Weighted clusters for the spin-1/2 XY model on a bond-depleted checkerboard lattice, J = (1, 1, 1), Δ = 0

Spins 1/2 sit on an infinite checkerboard lattice with 1/3 of its bonds removed. Its 2D cell has four sites (A1, A2, B1, B2), and B2(0,−1) is B2 shifted by (0,−1) cells. Each cell's eight bonds form three symmetry classes:
class 1, J₁ = 1: A1–B1, A1–B2, A2–B1, A2–B2(0,−1) (making chains)
class 2, J₂ = 1: A1–A2(−1,0), A1–A2(−1,1) (making chains)
class 3, J₃ = 1: B1–B1(1,0), B2–B2(1,0) (making chains)
H = Σ J (SˣᵢSˣⱼ + SʸᵢSʸⱼ + Δ SᶻᵢSᶻⱼ) counts each bond once, with Δ = 0 and ħ = 1. Bound the ground-state energy per site, e.

Bounds are rounded outwards (lower ones down, upper ones up), and a tiny safety margin can shift even round values. Unless stated otherwise, gaps and percentages come from the printed numbers.

Let t₁, t₂, t₃ be the means of ⟨SˣSˣ + SʸSʸ⟩ over each class and z₁, z₂, z₃ those of ⟨SᶻSᶻ⟩ over each class. Then e = t₁ + 0.5 t₂ + 0.5 t₃. One bond splits by its total Sᶻ, with levels −0.5, 0.5, 0. Term by term, e ≥ −2 × 0.5 = −1.0000.

Any state bounds e from above. These repeat a unit along the given cell vectors, perhaps with commuting or disjoint gates on top, so that interval arithmetic can evaluate them on the infinite lattice.
optimized unit | repeated by | e ≤
eight unentangled spins | (2,0) (0,1) | −0.5 + 10⁻⁶
eight spins with 16 commuting gates exp(−iθSᶻSᶻ), one a bond, in local axes | (2,0) (0,1) | −0.5395
one 16-site cluster | (2,1) (2,−1) | −0.5302
one 16-site cluster joined by four 4-site gates | (4,0) (0,1) | −0.5435

For Anderson's cluster bound, spread one cell's total couplings, 4 for t₁, 2 for t₂, 2 for t₃, 0 for z₁, 0 for z₂ and 0 for z₃, over the matching terms in a cluster, to make an operator W. Averaged over its symmetry copies, ⟨W⟩ = 4e in the ground state, so e ≥ λ/4 for its lowest eigenvalue λ. The weights can be tuned, and other terms added with weights that cancel over equivalent places, since neither changes that average. These are six of 50 clusters tried with tuned weights, each the best trade-off of bound and simplicity in its size range, except V, picked as a weaker contrast:
I, a class-1 bond with four of its six neighbours: A1, B1, A2(−1,0), B1(−1,0), B2, B1(1,0)
II, a class-1 bond with its six neighbours: A1, B1, A2(−1,0), B1(−1,0), B2, A2, A2(−1,1), B1(1,0)
III, a class-1 bond with its six neighbours and two further sites: A1, B1, A2(−1,0), B1(−1,0), B2, A2, A2(−1,1), B1(1,0), A1(1,0), A1(−1,0)
IV, A1 with its four neighbours and seven further sites: A1, B1, B2, A2, A2(0,1), A1(1,0), A2(−1,0), A2(−1,1), B1(−1,0), B2(−1,0), B1(1,0), B2(1,0)
V, a class-2 bond with its six neighbours and four further sites: A1, A2(−1,0), B1, B1(−1,0), B2, B2(−1,−1), A1(0,−1), A2(−1,1), B2(−1,0), B2(0,−1), A2(0,1), A1(−1,−1)
VI, a square with its eight neighbours and two further sites: A1, B1, B1(−1,0), A2(−1,0), A2, A1(−1,0), B2, B2(−1,−1), A1(0,−1), A2(−1,1), B2(−1,0), B2(0,−1), B1(1,0), B1(−2,0)

The table has certified lower bounds on e, with the number of free weights in brackets. The gap is from a row's best bound to the best trial state's energy, relative to that energy's magnitude, 0.5435.
cluster | sites | bonds by class | equal weights | tuned weights | added pair terms | added four-site terms | gap | seconds
I | 6 | 3+1+2 | −0.6406 | −0.6265 (6) | −0.6251 (10) | −0.6251 (12) | 15% | 0.2
II | 8 | 4+2+2 | −0.6077 | −0.5879 (10) | −0.5865 (24) | not run | 7.9% | 0.3
III | 10 | 6+3+2 | −0.6066 | −0.5822 (16) | −0.5746 (50) | not run | 5.7% | 2
IV | 12 | 8+4+4 | −0.5936 | −0.5754 (10) | −0.5710 (34) | not run | 5.1% | 2
V | 12 | 8+3+3 | −0.6113 | −0.5931 (10) | −0.5902 (26) | not run | 8.6% | 2
VI | 14 | 10+3+5 | −0.5889 | −0.5700 (14) | −0.5650 (44) | not run | 4.0% | 11
On VI, tuned weights close 42% of the gap from −0.5889 and added pair terms 11%. The 10 sites of III beat the 12 of V by 0.0156.

Number the sites of IV from 1 to 12. Each row's terms share its weight evenly.
for | terms | equal weight | mean in a ground state of that W | tuned weight
t₁ | 1–2, 1–3 | 1 | −0.261 | 3.99
t₁ | 2–4, 3–5 | 1 | −0.301 | 0.52
t₁ | 6–11, 6–12 | 1 | −0.294 | −0.04
t₁ | 7–9, 8–10 | 1 | −0.369 | −0.47
t₂ | 1–7, 1–8 | 1 | −0.280 | 1.53
t₂ | 4–6, 5–6 | 1 | −0.294 | 0.47
t₃ | 2–9, 3–10 | 1 | −0.273 | 0.81
t₃ | 2–11, 3–12 | 1 | −0.301 | 1.19
z₁ | 1–2, 1–3 | 0 | −0.041 | −1.67
z₁ | 2–4, 3–5 | 0 | −0.065 | 0.68
z₁ | 6–11, 6–12 | 0 | −0.059 | 0.3
z₁ | 7–9, 8–10 | 0 | −0.126 | 0.69
z₂ | 1–7, 1–8 | 0 | −0.060 | 0.32
z₂ | 4–6, 5–6 | 0 | −0.059 | −0.32
z₃ | 2–9, 3–10 | 0 | −0.054 | 0.2
z₃ | 2–11, 3–12 | 0 | −0.065 | −0.2
Equal weights let t₁ be −0.369 on 7–9 but −0.261 on the equivalent 1–2. Tuning gives these two terms the weights −0.24 and 2.0, and both means become −0.283 in a mixture of the tuned W's lowest states. For total Sᶻ = 0, 1, 2, 3, 4, W's lowest levels are −2.3024, −2.2932, −2.2078, −2.0403, −1.7309, and no other sector goes below the least of them. With these rounded weights, interval Cholesky factorization proves W ≥ −2.3024, so e ≥ −0.5756. The table's −0.5754 comes from a separate certificate, with the weights tuned to seven decimals.

That optimum still tells apart operators that the lattice makes equivalent. Added terms equalize the sets (a), (b) and (c) in turn, each the best of up to four tried, using seven of the 24 further free weights.
set | added terms | mean just before its turn | weight
(a) | SˣSˣ + SʸSʸ on 1–9, 1–10 | 0.239 | 0.11
(a) | SˣSˣ + SʸSʸ on 2–6, 3–6 | 0.225 | −1.74
(a) | SˣSˣ + SʸSʸ on 2–7, 3–8 | 0.255 | 0.79
(a) | SˣSˣ + SʸSʸ on 4–11, 5–12 | 0.270 | 0.84
(b) | Sᶻ₁Sᶻ₉, Sᶻ₁Sᶻ₁₀ | −0.007 | 0.26
(b) | Sᶻ₂Sᶻ₆, Sᶻ₃Sᶻ₆ | −0.010 | −1.52
(b) | Sᶻ₂Sᶻ₇, Sᶻ₃Sᶻ₈ | −0.003 | 0.77
(b) | Sᶻ₄Sᶻ₁₁, Sᶻ₅Sᶻ₁₂ | 0.001 | 0.49
(c) | Sᶻ₂Sᶻ₁₀, Sᶻ₃Sᶻ₉ | −0.002 | 0.11
(c) | Sᶻ₂Sᶻ₁₂, Sᶻ₃Sᶻ₁₁ | −0.013 | −0.11
The 16 earlier weights are now 3.01, 0.95, 0.08, −0.04, 1.59, 0.41, 0.35, 1.65, −0.71, −0.12, 0.56, 0.27, −0.14, 0.14, 0.82, −0.82. With this rounding, W ≥ −2.2873, so e ≥ −0.5719, a gain of 0.0037. With unrounded weights, the three steps bring 59%, 37% and 4% of the gain. The table's −0.5710 comes from a separate certificate, with all 34 free weights tuned to seven decimals.

The best lower bound is the table's entry for VI with added pair terms, whose certificate isn't printed. So −0.5650 ≤ e ≤ −0.5435, which is 0.0435 to 0.0650 below the unentangled state's −0.5. Quantum Monte Carlo on 880 sites at temperature 1/40 gives an uncertified −0.5466 ± 0.0001, 86% of the way from the lower bound to the upper.
uncertified mean | optimum of cluster VI | best trial state | difference × coefficient in e
t₁ | −0.2815 | −0.2721 | 0.0094
t₂ | −0.2825 | −0.2707 | 0.0059
t₃ | −0.2844 | −0.2721 | 0.0062
z₁ | −0.0460 | −0.0401 | 0.0000
z₂ | −0.0455 | −0.0400 | 0.0000
z₃ | −0.0474 | −0.0400 | 0.0000
The last column adds up to 0.0215, which is cluster VI's gap.

Retuning cluster IV, without added terms, at other values of Δ gives these bounds, beside some of its uncertified means:
Δ | e ≥ | z₁ | z₂ | z₃
−0.6 | −0.5235 | −0.03 | −0.04 | −0.03
−0.4 | −0.5388 | −0.04 | −0.05 | −0.04
−0.2 | −0.5561 | −0.04 | −0.05 | −0.04
0.2 | −0.5969 | −0.06 | −0.06 | −0.06
0.4 | −0.6211 | −0.06 | −0.07 | −0.06
0.8 | −0.6818 | −0.09 | −0.10 | −0.09
Used as a trial state at another Δ, the original ground state has energy e + (z₁ + 0.5 z₂ + 0.5 z₃)(Δ), which can't be below that row's bound. Since e ≤ −0.5435, Δ = 0.8 gives z₁ + 0.5 z₂ + 0.5 z₃ ≥ (−0.6818 + 0.5435)/0.8 ≥ −0.173 and Δ = −0.6 gives z₁ + 0.5 z₂ + 0.5 z₃ ≤ (−0.5235 + 0.5435)/(−0.6) ≤ −0.033.